Moment bounds for a linear bridge between formally t₂g¹ and t₂g³ ions

The cluster has eight orbitals and eight electrons, with model parameters in eV:
- ion A: orbitals xz, yz and xy at ε = 1, with xy raised by 0.5; U = 6, J = 1
- ligand L: orbitals x and y at ε = −6; U = 4, J = 1.2
- ion B: orbitals xz, yz and xy at ε = −9, with xz and yz raised by 0.5; U = 6, J = 1
Each atom has Σ εᵢnᵢ + U Σ nᵢ↑nᵢ↓, plus Kanamori's (U − 5J/2)nᵢnⱼ − 2J Sᵢ·Sⱼ + J(c†ᵢ↑c†ᵢ↓cⱼ↓cⱼ↑ + h.c.) for each pair of its orbitals. The hopping −t Σσ (c†ᵢσ cⱼσ + h.c.) has t = 0.5 for A(xz)–L(x), A(yz)–L(y), B(xz)–L(x) and B(yz)–L(y).

E(S) is this finite model's lowest energy with total spin S, measured from −28 eV, the rounded minimum without hopping. Do high-degree operators on single atoms or bilinears between atoms give the better lower bound?

Bounds are rounded outwards (lower ones down, upper ones up, after a tiny safety margin that can shift even round values). Gaps and percentages come from the printed numbers, and those marked ≤ are rounded up.

Writing n(s) for n electrons with spin s, the interacting atoms have these lowest energies at and near their fillings:
- A: 0(0) at 0; 1(1/2) at 1; 2(0) at 7; 2(1) at 5
- L: 2(0) at −9.2; 2(1) at −11.6; 3(1/2) at −12; 4(0) at −12
- B: 2(0) at −12.732; 2(1) at −14.5; 3(1/2) at −14.118; 3(3/2) at −17; 4(0) at −10; 4(1) at −12

Without hopping, a lowest state has 1(1/2) on A, 4(0) on L and 3(3/2) on B, at 1 − 12 − 17. With it, numerical eigenvectors give E(0) ≤ 2.5378, E(1) ≤ −0.2380, E(2) ≤ −0.2372, E(3) ≤ 3.9362 and E(4) ≤ 11.9001. For certified lower bounds we minimize ⟨H⟩ over symmetric moments that make ⟨X†Y⟩ positive semidefinite for X and Y in one list for the whole cluster, in a state annihilated by Σnᵢ − 8, by the total Sᶻ − S and S⁺, and by operators that lead to an impossible sector. The list always has 1, c, c† and the bilinears within each atom.

One route adds the bilinears between atoms, which gives the D, Q and G conditions. The other makes each interacting atom's density matrix positive, and adds the spin-½ parts of its cubic operators c†cc and quintic ones c†c†ccc, with adjoints, in which just one orbital, a hopping one, appears an odd number of times. For example, with A's orbitals numbered in order, the commutator of c₁↑ with that atom's energy is c₁↑ + 6n₁↓c₁↑ + 3n₂↑c₁↑ + 4n₂↓c₁↑ − S⁻₂c₁↓ + c†₁↓c₂↓c₂↑ + 3n₃↑c₁↑ + 4n₃↓c₁↑ − S⁻₃c₁↓ + c†₁↓c₃↓c₃↑. Spin dressing adds Sᶻc↑ + S⁻c↓, with an ion's spin and another atom's hopping electron.

constraints | moments for each S | seconds | E(1) ≥ | E(2) ≥ | gap/|E(1)|
atomic density matrices | 235, 235 | 0.3 | −0.436 | −0.3058 | 83%
those + cubic | 517, 517 | 1.0 | −0.2736 | −0.2393 | 15%
those + cubic + quintic | 2659, 2659 | 37 | −0.2695 | −0.2391 | 13%
DQG | 366, 366 | 1.2 | −0.2399 | −0.2375 | 0.80%
DQG + atomic density matrices | 445, 445 | 1.6 | −0.2398 | −0.2374 | 0.76%
both routes | 2797, 2797 | 41 | −0.2393 | −0.2374 | 0.55%
both + spin dressing | 3209, 3209 | 68 | −0.2392 | −0.2374 | 0.50%

For the triplet, which hopping takes down to −0.238 eV, the atomic route leaves 17 times the gap that DQG does. The trial states put the quintet 0.8 meV above the triplet, and the table proves at least 0.6 meV. These are some uncertified optimal moments for S = 1, each rounded on its own, where a hop is Σσ (c†c + h.c.).

mean of | first row | with cubic | DQG | last row | trial state, symmetrized
electrons in A(xz) | 0.554 | 0.523 | 0.515 | 0.515 | 0.515
electrons in A(xy) | 0.000 | 0.000 | 0.0002 | 0.0001 | 0.0001
electrons in L(x) | 1.946 | 1.969 | 1.976 | 1.977 | 1.977
electrons in B(xz) | 1.000 | 1.008 | 1.008 | 1.008 | 1.008
electrons in B(xy) | 1.000 | 1.000 | 1.000 | 1.000 | 1.000
spin squared on A | 0.886 | 0.798 | 0.771 | 0.770 | 0.770
spin squared on B | 3.748 | 3.721 | 3.721 | 3.721 | 3.722
hop A(xz)–L(x) | 0.493 | 0.348 | 0.295 | 0.294 | 0.291
hop L(x)–B(xz) | 0.380 | 0.210 | 0.179 | 0.178 | 0.177
spin product of A and B | −1.286 | −1.250 | −1.240 | −1.240 | −1.241

Scaling every hopping changes the comparison as follows.

S | factor | E(S) ≤ | with cubic | gap | DQG | gap
1 | 0.25 | −0.015135 | −0.0167 | 10% | −0.015149 | ≤0.10%
1 | 0.5 | −0.06032 | −0.0672 | 11% | −0.06048 | 0.27%
1 | 2 | −0.9113 | −1.104 | 21% | −0.9269 | 1.7%
1 | 4 | −3.3541 | −4.021 | 20% | −3.4229 | 2.1%
2 | 0.25 | −0.015131 | −0.015146 | ≤0.10% | −0.015134 | ≤0.02%
2 | 0.5 | −0.060273 | −0.06043 | 0.26% | −0.060286 | ≤0.03%
2 | 2 | −0.8976 | −0.9186 | 2.3% | −0.8997 | 0.23%
2 | 4 | −3.4292 | −3.5217 | 2.7% | −3.4351 | 0.17%